Anticommuting sets for a compass model in a field on an infinite decorated chain of four sites per cell

Each site has a spin ½ with Pauli matrices X, Y, Z, and a string is a product of these. H is the sum of h over all shifts of the site numbers by multiples of 4. Enclose the ground-state energy per cell, e₀, for
  (a) h = −3Y₁Y₂ − X₁X₄ − 4X₂X₃ − Z₃Z₅ − 2Z₁ − 2Z₂ − Z₃ − Z₄
  (b) h = −2Z₁Z₂ − 2X₁X₄ − 2X₂X₃ − 2Y₃Y₅ − X₁ − X₂ − X₃ − X₄
  (c) h = 2X₁X₂ + 3Y₁Y₄ − Y₂Y₃ − Z₃Z₅ − 2Z₁ − Z₂ − Z₃ − Z₄

Bounds are rounded outwards (lower ones down, upper ones up). Percentages come from the rounded numbers as printed.

(a) Giving each term its own lowest eigenvalue, e₀ ≥ −15. After averaging the state over shifts, a string and its shifts have the same mean. These terms anticommute:
  Y₁Y₂ with X₁X₄, X₂X₃, Z₁, Z₂
  X₁X₄ with Z₁, Z₄
  X₂X₃ with Z₃Z₅, Z₂, Z₃
  Z₃Z₅ with Y₅Y₆, X₅X₈
A sum Σ aP of mutually anticommuting strings squares to Σ a², so it is at least −√(Σ a²). Splitting the terms into such groups,
  −2Z₁ − X₁X₄ ≥ −√(4 + 1) = −√5
  −2Z₂ − 3Y₁Y₂ − 4X₂X₃ ≥ −√(4 + 9 + 16) = −√29
  −Z₃ − Z₄ − Z₃Z₅ ≥ −3 (term by term)
and e₀ ≥ −3 − √5 − √29 ≥ −10.6213.

Putting a = ⟨P⟩ gives Σ⟨P⟩² ≤ 1 on any such set. These inequalities can be added with weights, even where the sets overlap. The weighted sets
  3 × {Y₁Y₂, X₂X₃, Z₂}
  1 × {X₂X₃, Z₃}
  2 × {Y₁Y₂, X₁X₄, Z₁}
  1 × {X₁X₄, Z₄}
  1 × {X₂X₃, Z₃Z₅}
add up to 5⟨Y₁Y₂⟩² + 3⟨X₁X₄⟩² + 5⟨X₂X₃⟩² + ⟨Z₃Z₅⟩² + 2⟨Z₁⟩² + 3⟨Z₂⟩² + ⟨Z₃⟩² + ⟨Z₄⟩² ≤ 8. By Cauchy–Schwarz, with each squared coupling divided by its coefficient in that sum,
  ⟨h⟩² ≤ 8·(9/5 + 1/3 + 16/5 + 1 + 4/2 + 4/3 + 1 + 1) = 280/3,
so e₀ ≥ −9.6610.

For an upper bound, start from the state with Z₁ = Z₂ = Z₃ = Z₄ = 1, repeated every four sites. With c = cos θ and s = sin θ, U = exp(iθG/2) has U†PU = cP + i·sPG if P anticommutes with G. Apply U, with all its repeats, in turn for
  G = X₂Y₃, c₁ = 21/29, s₁ = −20/29
  G = X₁Y₂, c₂ = 12/13, s₂ = 5/13
  G = Y₁X₄, c₃ = 24/25, s₃ = −7/25
Only products of the fixed strings have nonzero means in the starting state, so ⟨Y₁Y₂⟩ = s₂ = 5/13, ⟨X₁X₄⟩ = −c₂s₃ = 84/325, ⟨X₂X₃⟩ = −s₁c₂ = 240/377, ⟨Z₃Z₅⟩ = c₁c₂c₃ = 6048/9425, ⟨Z₁⟩ = c₂c₃ = 288/325, ⟨Z₂⟩ = c₁c₂ = 252/377, ⟨Z₃⟩ = c₁ = 21/29, ⟨Z₄⟩ = c₃ = 24/25. This gives ⟨h⟩ = −3·(5/13) − 84/325 − 4·(240/377) − 6048/9425 − 2·(288/325) − 2·(252/377) − 21/29 − 24/25 ≤ −9.3937.

Hence −9.6610 ≤ e₀ ≤ −9.3937, a gap of 2.8% of the trial energy's depth below the spectrum's mean (at 0). A ring of 12 sites gives −9.439 (uncertified).

(b) Term by term, e₀ ≥ −12. These terms anticommute:
  Z₁Z₂ with X₁X₄, X₂X₃, X₁, X₂
  X₂X₃ with Y₃Y₅
  Y₃Y₅ with X₃, Z₅Z₆, X₅X₈, X₅
Grouping the terms,
  −2Y₃Y₅ − 2Z₅Z₆ − 2X₅X₈ ≥ −√(4 + 4 + 4) = −2√3
  −X₁ − X₂ − X₃ − 2X₂X₃ − X₄ ≥ −6 (term by term)
and e₀ ≥ −6 − 2√3 ≥ −9.4642.

The weighted sets
  1 × {Z₁Z₂, X₂}
  1 × {Z₁Z₂, X₂X₃}
  1 × {X₄}
  1 × {X₂X₃, Y₃Y₅}
  1 × {Y₃Y₅, X₃}
  1 × {Y₃Y₅, Z₅Z₆, X₅}
  2 × {Y₃Y₅, Z₅Z₆, X₅X₈}
add up to 5⟨Z₁Z₂⟩² + 2⟨X₁X₄⟩² + 2⟨X₂X₃⟩² + 5⟨Y₃Y₅⟩² + ⟨X₁⟩² + ⟨X₂⟩² + ⟨X₃⟩² + ⟨X₄⟩² ≤ 8. By Cauchy–Schwarz,
  ⟨h⟩² ≤ 8·(4/5 + 4/2 + 4/2 + 4/5 + 1 + 1 + 1 + 1) = 384/5,
so e₀ ≥ −8√30/5 ≥ −8.7636.

For an upper bound, start from the state with X₁ = X₂ = X₃ = X₄ = 1, repeated every four sites. Apply U, with all its repeats, in turn for
  G = Y₃Z₅, c₁ = 24/25, s₁ = −7/25
  G = Z₁Y₂, c₂ = 24/25, s₂ = 7/25
Then ⟨Z₁Z₂⟩ = s₂ = 7/25, ⟨X₁X₄⟩ = ⟨X₂X₃⟩ = ⟨X₁⟩ = c₁c₂ = 576/625, ⟨Y₃Y₅⟩ = −s₁c₂ = 168/625, ⟨X₂⟩ = c₂ = 24/25, ⟨X₃⟩ = c₁ = 24/25, ⟨X₄⟩ = 1. This gives ⟨h⟩ = −2·(7/25) − 2·(576/625) − 2·(576/625) − 2·(168/625) − 576/625 − 24/25 − 24/25 − 1 = −8.6256.

Hence −8.7636 ≤ e₀ ≤ −8.6256, a gap of 1.6% of the trial energy's depth below the spectrum's mean (at 0). A ring of 12 sites gives −8.640.

(c) Term by term, e₀ ≥ −12. These terms anticommute:
  X₁X₂ with Y₁Y₄, Y₂Y₃, Z₁, Z₂
  Y₁Y₄ with Z₁, Z₄
  Y₂Y₃ with Z₃Z₅, Z₂, Z₃
  Z₃Z₅ with X₅X₆, Y₅Y₈
Grouping the terms,
  −2Z₁ + 2X₁X₂ + 3Y₁Y₄ ≥ −√(4 + 4 + 9) = −√17
  −Y₂Y₃ − Z₃Z₅ ≥ −√(1 + 1) = −√2
  −Z₂ − Z₃ − Z₄ ≥ −3 (term by term)
and e₀ ≥ −3 − √2 − √17 ≥ −8.5374.

The weighted sets
  1 × {X₁X₂, Y₂Y₃, Z₂}
  1 × {Y₂Y₃, Z₃}
  2 × {X₁X₂, Y₁Y₄, Z₁}
  1 × {Y₁Y₄, Z₄}
  1 × {Z₃Z₅, X₅X₆, Y₅Y₈}
add up to 4⟨X₁X₂⟩² + 4⟨Y₁Y₄⟩² + 2⟨Y₂Y₃⟩² + ⟨Z₃Z₅⟩² + 2⟨Z₁⟩² + ⟨Z₂⟩² + ⟨Z₃⟩² + ⟨Z₄⟩² ≤ 6. By Cauchy–Schwarz,
  ⟨h⟩² ≤ 6·(4/4 + 9/4 + 1/2 + 1 + 4/2 + 1 + 1 + 1) = 117/2,
so e₀ ≥ −3√26/2 ≥ −7.6486.

For an upper bound, start from the state with Z₁ = Z₂ = Z₃ = Z₄ = 1, repeated every four sites. Apply U, with all its repeats, in turn for
  G = Y₁X₄, c₁ = 4/5, s₁ = −3/5
  G = X₁Y₂, c₂ = 12/13, s₂ = 5/13
  G = X₂Y₃, c₃ = 12/13, s₃ = 5/13
Then ⟨X₁X₂⟩ = −s₂ = −5/13, ⟨Y₁Y₄⟩ = s₁c₂ = −36/65, ⟨Y₂Y₃⟩ = c₂s₃ = 60/169, ⟨Z₃Z₅⟩ = c₁c₂c₃ = 576/845, ⟨Z₁⟩ = c₁c₂ = 48/65, ⟨Z₂⟩ = c₂c₃ = 144/169, ⟨Z₃⟩ = c₃ = 12/13, ⟨Z₄⟩ = c₁ = 4/5. This gives ⟨h⟩ = 2·(−5/13) + 3·(−36/65) − 60/169 − 576/845 − 2·(48/65) − 144/169 − 12/13 − 4/5 = −6354/845 ≤ −7.5195.

Hence −7.6486 ≤ e₀ ≤ −7.5195, a gap of 1.7% of the trial energy's depth below the spectrum's mean (at 0). A ring of 12 sites gives −7.550.